A particle in a decomino

· · A · ·
B C D E F
G H · · ·
· I J · ·

A to J are unit squares. Bound the lowest eigenvalue λ of the continuum −∇² in the lettered region, with ψ = 0 on its walls. Where is the coarse lower bound's slack?

Bounds are rounded outwards (lower ones down, upper ones up). Gaps come from the printed bounds.

Enlarging the region lowers λ, so the enclosing 5×4 box gives λ ≥ π²(1/25 + 1/16) ≥ 1.011. Rounding it into a disc of the same area 10 also lowers it (Faber–Krahn), so λ ≥ 2.4048²π/10 ≥ 1.816. Along a wall-to-wall chord of length ℓ, the kinetic energy is at least π²/ℓ² per unit probability. Summed over the axis-parallel chords through a point, 1/ℓ² is 1/25 + 1/9 = 34/225 in C; 1/25 + 1/4 = 29/100 in B and D; 1/9 + 1/4 = 13/36 in H and I; 1/4 + 1/4 = 1/2 in G; 1/25 + 1 = 26/25 in E and F; 1/4 + 1 = 5/4 in A and J. So λ ≥ 34π²/225 ≥ 1.491.

The inscribed 2×2 rectangle BCGH gives λ ≤ π²/2 ≤ 4.935. A better trial state mixes the normalized ground states of three rectangles, each extended by zero: u₁ on BCGH (2×2, level 4.935), u₂ on BCDEF (5×1, level 10.27) and u₃ on CHI (1×3, level 10.97). Where they overlap, (∫uᵢuⱼ, ∫∇uᵢ·∇uⱼ) is (0.273, 0.784) for u₁u₂; (0.486, 1.74) for u₁u₃; (0.163, 0.244) for u₂u₃. These are rounded to the safe side, and ψ = 10u₁ + u₂ + u₃ has ∫ψ² ≥ 117.506 and ∫|∇ψ|² ≤ 565.708, so λ ≤ 4.815.

Hersch's method gives each shared edge its own number p, and adds p∫ψ² over that edge to the energy on one side and −p∫ψ² on the other, which changes nothing in total. Each square then separates into intervals with these Robin coefficients at their ends (∞ at walls), and λ is at least the lowest square's level. The table gives each interval's two coefficients and its ground state, with rounded constants and coordinates measured within the square, and adds up the exact levels, each rounded down.

square | x ends: ground state | y ends: ground state | level ≥
A | (∞, ∞): sin(πx) | (−2.4, ∞): sinh(2.36(1−y)) | 9.86 − 5.56 = 4.30
B | (∞, −0.1): sin(1.50x) | (−0.3, ∞): sin(1.35(1−y)) | 2.26 + 1.82 = 4.08
C | (0.1, 1.3): cos(1.01x − 0.099) | (0.3, ∞): sin(1.74(1−y)) | 1.01 + 3.03 = 4.04
D | (−1.3, 2.4): sinh(1.23(1−x) + 0.57) | (∞, 2.4): sin(2.36y) | −1.52 + 5.58 = 4.06
E | (−2.4, 2.4): exp(−2.4x) | (∞, ∞): sin(πy) | −5.76 + 9.86 = 4.10
F | (−2.4, ∞): sinh(2.36(1−x)) | (∞, ∞): sin(πy) | −5.56 + 9.86 = 4.30
G | (∞, −0.6): sin(1.05x) | (∞, 0.3): sin(1.74y) | 1.10 + 3.03 = 4.13
H | (0.6, ∞): sin(1.88(1−x)) | (1.4, −0.3): sin(0.702y + 0.46) | 3.53 + 0.49 = 4.02
I | (∞, 2.4): sin(2.36x) | (∞, −1.4): sinh(1.14y) | 5.58 − 1.31 = 4.27
J | (−2.4, ∞): sinh(2.36(1−x)) | (∞, ∞): sin(πy) | −5.56 + 9.86 = 4.30

Hence λ ≥ 4.02, set by H. Subdividing tightens this. Each row below uses the optimal p on its grid for the lower bound, and Rayleigh–Ritz with piecewise biquadratic functions for the upper one. Graded parts grow as 1:3:5:… from both ends.

parts per side | numbers p | functions | lower | upper | gap/upper | time
1 | 10 | 21 | 4.07 | 4.54 | 10% | 6 ms
2 equal | 60 | 121 | 4.26 | 4.48 | 4.9% | 10 ms
4 equal | 280 | 561 | 4.361 | 4.459 | 2.2% | 20 ms
8 equal | 1200 | 2401 | 4.409 | 4.453 | 0.99% | 0.1 s
8 graded | 1200 | 2401 | 4.427 | 4.449 | 0.49% | 0.1 s
16 graded | 4960 | 9921 | 4.4420 | 4.4480 | 0.13% | 0.4 s

The certificate's 4.02 closes 84% of the gap between Faber–Krahn's 1.816 and the upper bound 4.4480.

With undivided squares, the best p makes all 10 levels equal, and their Lagrange multipliers act as probabilities. On the best trial state the 10 inequalities have a total slack of 4.4480 − 4.07 ≈ 0.38. The shares, uncertified, are:

square | multiplier | trial probability | slack
H | 30.3% | 28.9% | 31.4%
C | 26.8% | 27.5% | 39.1%
G | 18.8% | 21.0% | 5.4%
B | 15.3% | 19.4% | 1.0%
D | 4.4% | 1.7% | 11.7%
I | 3.1% | 1.3% | 10.3%
A | 0.7% | 0.1% | 0.5%
J | 0.5% | 0.1% | 0.5%
the other two together | 0.1% | <0.1% | 0.1%